Exactly solvable pieces for the spin-1/2 Heisenberg model on the J₁–J₂ diamond lattice, J = (1, 2/3)

Spins 1/2 sit on the infinite J₁–J₂ diamond lattice. Its 3D cell has two sites (A1, A2), and A2(1,0,0) is A2 shifted by (1,0,0) cells. Each cell's 16 bonds form two symmetry classes:
class 1, J₁ = 1: A1–A2, A1–A2(1,0,0), A1–A2(0,1,0), A1–A2(0,0,−1) (first neighbours, making a connected net)
class 2, J₂ = 2/3: A1–A1(1,0,0), A1–A1(0,1,0), A1–A1(0,0,1), A1–A1(1,−1,0), A1–A1(1,0,1), A1–A1(0,1,1), A2–A2(1,0,0), A2–A2(0,1,0), A2–A2(0,0,1), A2–A2(1,−1,0), A2–A2(1,0,1), A2–A2(0,1,1) (second neighbours, making separate nets)
H = Σ J Sᵢ·Sⱼ counts each bond once, with ħ = 1. Bound the ground-state energy per site, e.

Decimal bounds are rounded outwards (lower ones down, upper ones up). Gaps and percentages come from the printed numbers.

Let cₖ be the mean of ⟨S·S⟩ over class k. The classes have 2 and 6 bonds per site, so e = 2c₁ + 4c₂. An operator inequality on a small piece, averaged over its symmetry copies, constrains c₁ and c₂ in any state. Minimizing e under such constraints gives a lower bound. A piece's sites are numbered as listed, and a sum of spins shares its letter with its quantum number.

Single bonds allow −3/4 ≤ c₁, c₂ ≤ 1/4, so e ≥ −9/2, with the optimum c = (−3/4, −3/4).

Stars.
(a) On the four-arm star {A1, A2, A2(1,0,0), A2(0,1,0), A2(0,0,−1)}, K = S₂+S₃+S₄+S₅ and T = S₁+K give S₁·K = (1/2)T(T+1) − (1/2)K(K+1) − 3/8, with minimum −3/2 at (K, T) = (2, 3/2) (next −1 at (1, 1/2), then 0 at (0, 1/2)). Its four bonds of class 1 give 4c₁ ≥ −3/2, which the last optimum's −3 violates.
(b) On the 16-arm star {A1, A2, A1(1,0,0), A1(−1,0,0), A1(0,1,0), A1(0,−1,0), A1(0,0,1), A1(0,0,−1), A2(1,0,0), A2(0,1,0), A2(0,0,−1), A1(1,−1,0), A1(−1,1,0), A1(1,0,1), A1(−1,0,−1), A1(0,1,1), A1(0,−1,−1)}, K = S₂+…+S₁₇ and T = S₁+K give S₁·K = (1/2)T(T+1) − (1/2)K(K+1) − 3/8, with minimum −9/2 at (K, T) = (8, 15/2) (next −4 at (7, 13/2), then −7/2 at (6, 11/2)). Its four class-1 and twelve class-2 bonds give 4c₁ + 12c₂ ≥ −9/2, which the last optimum's −12 violates.
By (a) and (b), e = (1/6)(4c₁) + (1/3)(4c₁ + 12c₂) ≥ −1/4 − 3/2 = −7/4, now at c = (−3/8, −1/4).

Simplices.
(c) On the triangle {A1, A1(1,0,0), A1(1,0,1)}, T = S₁+S₂+S₃ gives S₁·S₂ + S₁·S₃ + S₂·S₃ = (1/2)T(T+1) − 9/8, with minimum −3/4 at T = 1/2 (next 3/4 at 3/2). Its three bonds of class 2 give 3c₂ ≥ −3/4, which the last optimum's −3/4 just meets.
(d) On the 5-site simplex {A1, A2, A1(−1,0,0), A1(0,−1,0), A1(0,0,1)}, T = S₁+…+S₅ gives (the sum of all pairs' products among S₁, S₂, S₃, S₄, S₅) = (1/2)T(T+1) − 15/8, with minimum −3/2 at T = 1/2 (next 0 at 3/2, then 5/2 at 5/2). Its bonds 1–2, 2–3, 2–4, 2–5 (class 1) and 1–3, 1–4, 1–5, 3–4, 3–5, 4–5 (class 2) give 4c₁ + 6c₂ ≥ −3/2, which the last optimum's −3 violates.
By (c) and (d), e = (1/3)(3c₂) + (1/2)(4c₁ + 6c₂) ≥ −1/4 − 3/4 = −1, now at c = (0, −1/4).

Complete multipartite pieces gain nothing, as c = (0, −1/4) still satisfies all 6 inequalities kept for these pieces, which aren't listed here.

Pieces with weighted inner bonds.
(e) On the 7-site piece {A1, A1(1,0,0), A1(0,1,0), A1(0,0,−1), A2(1,0,0), A1(1,−1,0), A1(1,0,1)}, K = S₁+S₂, L = S₃+S₄, M = S₅+S₆+S₇, N = L+M and T = K+N give 12K·N + 10(S₅·S₆ + S₅·S₇ + S₆·S₇) + 15S₃·S₄ + 15S₁·S₂ = 6T(T+1) − 6N(N+1) + 5M(M+1) + (15/2)L(L+1) + (3/2)K(K+1) − 135/4, with minimum −30 at (K, L, M, N, T) = (0, 0, 1/2, 1/2, 1/2), (1, 0, 3/2, 3/2, 1/2) and (1, 1, 1/2, 3/2, 1/2) (next −27 at (1, 0, 1/2, 1/2, 1/2) and (1, 1, 3/2, 5/2, 3/2)). Its four class-1 and eleven class-2 bonds, counted with their weights, give 44c₁ + 136c₂ ≥ −30, which the last optimum's −34 violates.
(f) On the 8-site piece {A1, A2, A1(−1,0,0), A1(0,−1,0), A1(0,0,1), A2(1,0,0), A2(0,1,0), A2(0,0,−1)}, K = S₁+S₂, L = S₃+S₄+S₅, M = S₆+S₇+S₈, N = L+M and T = K+N give 3K·N + 2(S₆·S₇ + S₆·S₈ + S₇·S₈) + 2(S₃·S₄ + S₃·S₅ + S₄·S₅) + 6S₁·S₂ = (3/2)T(T+1) − (3/2)N(N+1) + M(M+1) + L(L+1) + (3/2)K(K+1) − 9, with minimum −15/2 at (K, L, M, N, T) = (0, 1/2, 1/2, 0, 0), (0, 1/2, 1/2, 1, 1), (1, 1/2, 1/2, 1, 0), (1, 1/2, 3/2, 2, 1) and (1, 3/2, 3/2, 3, 2) (next −9/2), up to swapping like groups of sites. Its seven class-1 and twelve class-2 bonds, counted with their weights, give 24c₁ + 30c₂ ≥ −15/2, which the last optimum's −15/2 just meets.
By (e) and (f), e = (1/54)(44c₁ + 136c₂) + (4/81)(24c₁ + 30c₂) ≥ −5/9 − 10/27 = −25/27, now at c = (−5/81, −65/324).

Trial states give upper bounds.
Point the spins in a plane, with A1 at 0°, A2 at 150°, and turn them by 0°, 120° and 150° per cell along the three axes. Then c₁ = (1/16)cos 0° + (1/16)cos 90° + (1/8)cos 150° and c₂ = (1/24)cos 0° + (1/24)cos 90° + (1/12)cos 120° + (1/12)cos 150°, so e ≤ −0.3801.
Put the whole cell up, reversing with each step along the second or third axis. Then 2 of 4 and 8 of 12 bonds are antiparallel, so c = (0, −1/12) and e ≤ −1/3 < −0.3333.
On each antiparallel bond, with i up and j down, now apply exp(−2iθ SˣᵢSʸⱼ), and write s = sin θ, u = cos θ. These gates commute, and a partner of spin S shortens a site's mean spin by u^(2S). Summing 2S over a site's partners gives m = 10. With g = uᵐ⁻¹, a gated bond's ⟨S·S⟩ is multiplied by gᵢgⱼ + s(gᵢ + gⱼ), and any other's by u^(2S) for each partner that its ends don't share:
  c₁ = (1/8)u¹² − (1/8)u¹⁸ − (1/4)su⁹
  c₂ = (1/24)u¹⁰ + (1/24)u¹² − (1/6)u¹⁸ − (1/3)su⁹
At s = 0.16, c ≈ (−0.02759, −0.10717) and e ≤ −0.4838.
Or isolate the bond {A1, A2}, repeated in every cell. Rotation-averaged ground states make all other bonds vanish. So e ≤ (−3/4)/2 = −3/8 = −0.375.

Each row keeps the pieces above it, except in the last column. Gaps run from the exact fractions above to the −0.4838 of the gated state, relative to its magnitude.
pieces added | inequalities kept for these pieces (the strongest for each left side) | e ≥ | gap | e ≥ from these and single bonds
single bonds | 4 | −4.5000 | 830% | −4.5000
stars | 4 | −1.7500 | 262% | −1.7500
simplices | 4 | −1.0000 | 107% | −1.0000
complete multipartite pieces | 6 | −1.0000 | 107% | −1.1667
pieces with weighted inner bonds | 74 | −0.9260 | 91% | −0.9260
The last column also rests on:
  3c₁ + 6c₂ ≥ −7/4, from equal weights on the triangular bipyramid {A1(−1,0,0), A1(0,−1,0), A1(0,0,1), A1, A2}
  for complete multipartite pieces, e = (2/3)(3c₁ + 6c₂) ≥ −7/6
Of the inequalities kept in all rows together, 81 aren't printed above, as no bound in the table needs them.

So −0.9260 ≤ e ≤ −0.4838. The gated state leaves slack 14.2109 in (e) and 3.6227 in (f). Multiplied by 1/54 and 4/81, that is 60% and 40% of the gap of 0.4422. With e ≤ −0.4838, single bonds and the lettered inequalities force c₁ ≥ −0.375; −0.250 ≤ c₂ ≤ 0.067.

Varying J₂ alone also uses:
  16c₁ + 6c₂ ≥ −9/2, from weights 4 (1–2, 1–3, 1–4, 1–5) and 1 (2–3, 2–4, 2–5, 3–4, 3–5, 4–5) on the 5-site simplex {A1, A2, A2(1,0,0), A2(0,1,0), A2(0,0,−1)}
  11c₂ ≥ −9/4, from weights 3 (1–2) and 1 (1–3, 1–4, 1–5, 1–6, 2–3, 2–4, 2–5, 2–6) on the 6-site piece {A1, A1(1,0,0), A1(0,1,0), A1(0,0,−1), A1(1,−1,0), A1(1,0,1)}
The bound is then a broken line:
J₂ | optimal c | e ≥
0 to 1/8 | (−3/8, 1/4) | −3/4 + (3/2)J₂
1/8 to 5/12 | (−15/56, −1/28) | −15/28 − (3/14)J₂
5/12 to 34/33 | (−5/81, −65/324) | −10/81 − (65/54)J₂
34/33 to 2 | (−6/121, −9/44) | −12/121 − (27/22)J₂